Ground-state conditions on ⟨X⟩ for the transverse-field Ising ferromagnet on a bond-depleted triangular lattice, J = (−1, −0.3, −0.8, −1), h = 2.5

Spins 1/2 with Pauli matrices X, Y, Z sit on an infinite triangular lattice with 1/3 of its bonds removed. Its 2D cell has three sites (A, B, C), and C(−1,1) is C shifted by (−1,1) cells. Each cell's six bonds form four symmetry classes:
class 1, J₁ = −1: A–C, A–C(−1,1) (making chains)
class 2, J₂ = −0.3: A–B, A–B(−1,1) (making chains)
class 3, J₃ = −0.8: A–B(−1,0) (making dimers)
class 4, J₄ = −1: B–C (making dimers)
H = Σ J ZᵢZⱼ − h Σ Xᵢ counts each bond once, with h = 2.5. Bound x(C), the mean of ⟨X⟩ over the C sites, from both sides, for every periodic state that has the least energy per site, e.

Bounds and ranges are rounded outwards (lower ends down, upper ends up). Widths and percentages come from the printed numbers.

Let z₁, z₂, z₃, z₄ be the means of ⟨ZZ⟩ over each class and x(A), x(B), x(C) those of ⟨X⟩ over each letter's sites. Then e = −(2/3)z₁ − 0.2 z₂ − (4/15)z₃ − (1/3)z₄ − (5/6)x(A) − (5/6)x(B) − (5/6)x(C). A ground state is stationary, ⟨[H, O]⟩ = 0 for any local O. It is also stable, ⟨P†[H, P]⟩ ≥ 0, as no local operator P can lower its energy (Bratteli–Kishimoto–Robinson). Both conditions are linear in the state, so they survive averaging over symmetries.

Call C site 0 and its neighbours A, A(1,−1), B sites 1 to 3. Then
  [H, Z₀]/2i = 2.5 Y₀
  [H, Y₀]/2i = −2.5 Z₀ + X₀Z₁ + X₀Z₂ + X₀Z₃
For P = aZ₀ + ibY₀, stability reads a²(2.5 x(C)) + 2ab(2.5) + b²(2.5 x(C) + 2z₁ + z₄) ≥ 0 for all real a and b. So x(C) > 0 and, since |⟨ZZ⟩| ≤ 1, the determinant gives 2.5 x(C)² + 3x(C) ≥ 2.5. That alone proves x(C) ≥ 0.566.
Stationarity of Y₀Z₁, with equivalent strings merged, is
  x(C) + 2.5 ⟨Y₀Y₁⟩ − 2.5 z₁ + ⟨X₀Z₁Z₂⟩ + ⟨X₀Z₁Z₃⟩ = 0.

Any state bounds e from above. These repeat a unit along the given cell vectors, perhaps with commuting or disjoint gates on top, so that interval arithmetic can evaluate them on the infinite lattice.
optimized unit | repeated by | e ≤
three unentangled spins | (1,0) (0,1) | −2.5364
three spins with 6 commuting gates exp(−iθSᶻSᶻ), one a bond, in local axes | (1,0) (0,1) | −2.6335
one 15-site cluster | (2,−3) (1,1) | −2.6167
one 15-site cluster joined by three 4-site and one 3-site gate | (2,−3) (1,1) | −2.6418

The matrix ⟨P†Q⟩ over any list of operators is positive semidefinite in every state. A ground state averaged over symmetries keeps its energy, so entries can be equated under translations and 2 point operations, and many vanish or coincide by spin symmetries and time reversal. Optimizing over the remaining entries, or moments, is a semidefinite program, whose dual certificate is verified in interval arithmetic. Lists are centred on A, B and C, with 1 included, and reach is the sum of an operator's sites' distances from the centre, in bonds. This positivity uses X, Y, Z to reach 3 (87+78+72); H's own bond strings to reach 4 (18+20+14); other Pauli strings on bonds to reach 2 (56+48+40). Stability uses X, Y, Z to reach 1 (18+15+12); bond strings to reach 1 (45+36+27). The equations come from those short products O of two listed operators whose commutator needs no new moment. Each row minimizes and maximizes x(C), and also e where no trial energy is assumed.
row | constraints | moments | equations | x(C) | width, of the possible 2 | e | seconds for x(C)
1 | positivity, and e at most the unentangled state's | 1271 | 0 | 0.584 to 1.000 | 21% | ≥ −2.6484 | 2
2 | positivity, and e at most the best trial state's | 1271 | 0 | 0.856 to 0.951 | 4.8% | ≥ −2.6484 | 2
3 | positivity and stationarity, with no trial state | 1271 | 54 | −0.984 to 0.983 | 98% | −2.6482 to 2.6191 | 2
4 | row 3, and stability for P on one site | 1271 | 54 | 0.779 to 0.938 | 8.0% | −2.6482 to −2.5109 | 2
5 | row 3, and stability for sums of one-site operators | 1271 | 54 | 0.828 to 0.933 | 5.3% | −2.6482 to −2.5995 | 2
6 | row 5, with bond strings in those sums | 1410 | 94 | 0.889 to 0.931 | 2.1% | −2.6481 to −2.6361 | 4
7 | row 6 without stationarity | 1410 | 0 | 0.875 to 0.934 | 3.0% | −2.6483 to −2.6342 | 4
8 | row 6, and e at most the best trial state's | 1410 | 94 | 0.893 to 0.930 | 1.9% | ≥ −2.6481 | 5
9 | row 8 with longer lists | 3545 | 307 | 0.899 to 0.928 | 1.5% | ≥ −2.6474 | 57

Row 9 takes H's own bond strings to reach 6 (45+42+40); other Pauli strings on bonds to reach 3 (128+128+96) for positivity and X, Y, Z to reach 2 (39+45+33) for stability. The trial energy alone (row 2) leaves a window of 0.095, stability and stationarity alone (row 6) leave 0.042, and together (row 8) they leave 0.037. With no wavefunction at all, the conditions prove e ≤ −2.6361, which beats the unentangled state but not the best one.

The rows' certificates aren't printed. Row 9 gives the best lower bound on e, and a trial state the best upper one. So −2.6474 ≤ e ≤ −2.6418, which is 0.1054 to 0.1110 below the unentangled state's −2.5364. Quantum Monte Carlo on 972 sites at temperature 1/10 gives an uncertified −2.6450 ± 0.0008.
The result is 0.899 ≤ x(C) ≤ 0.928, from row 9. The unentangled state has 0.839, which is ruled out, and the best trial state has 0.928. Row 8 also bounds other symmetry-averaged means:
mean | proved range
z₁ | 0.220 to 0.290
z₂ | 0.123 to 0.199
z₃ | 0.157 to 0.234
ZZ on A–A(1,0) (2 steps apart) | −0.002 to 0.156
ZZ on A–A(1,−1) (2 steps apart) | 0.045 to 0.186
ZZ on A–C(0,1) (3 steps apart) | −0.027 to 0.147

At other fields, row 6 needs no trial state to give:
h | x(C) | e | width of e's range, relative to its lower end
1 | 0.343 to 0.748 | −1.6448 to −1.2430 | 24%
1.5 | 0.532 to 0.837 | −1.8763 to −1.6995 | 9.4%
2 | 0.730 to 0.895 | −2.2145 to −2.1636 | 2.3%
3 | 0.944 to 0.952 | −3.1182 to −3.1149 | 0.11%
3.5 | 0.963 to 0.966 | −3.5992 to −3.5978 | 0.039%
4.5 | 0.979 to 0.980 | −4.5753 to −4.5750 | 0.0066%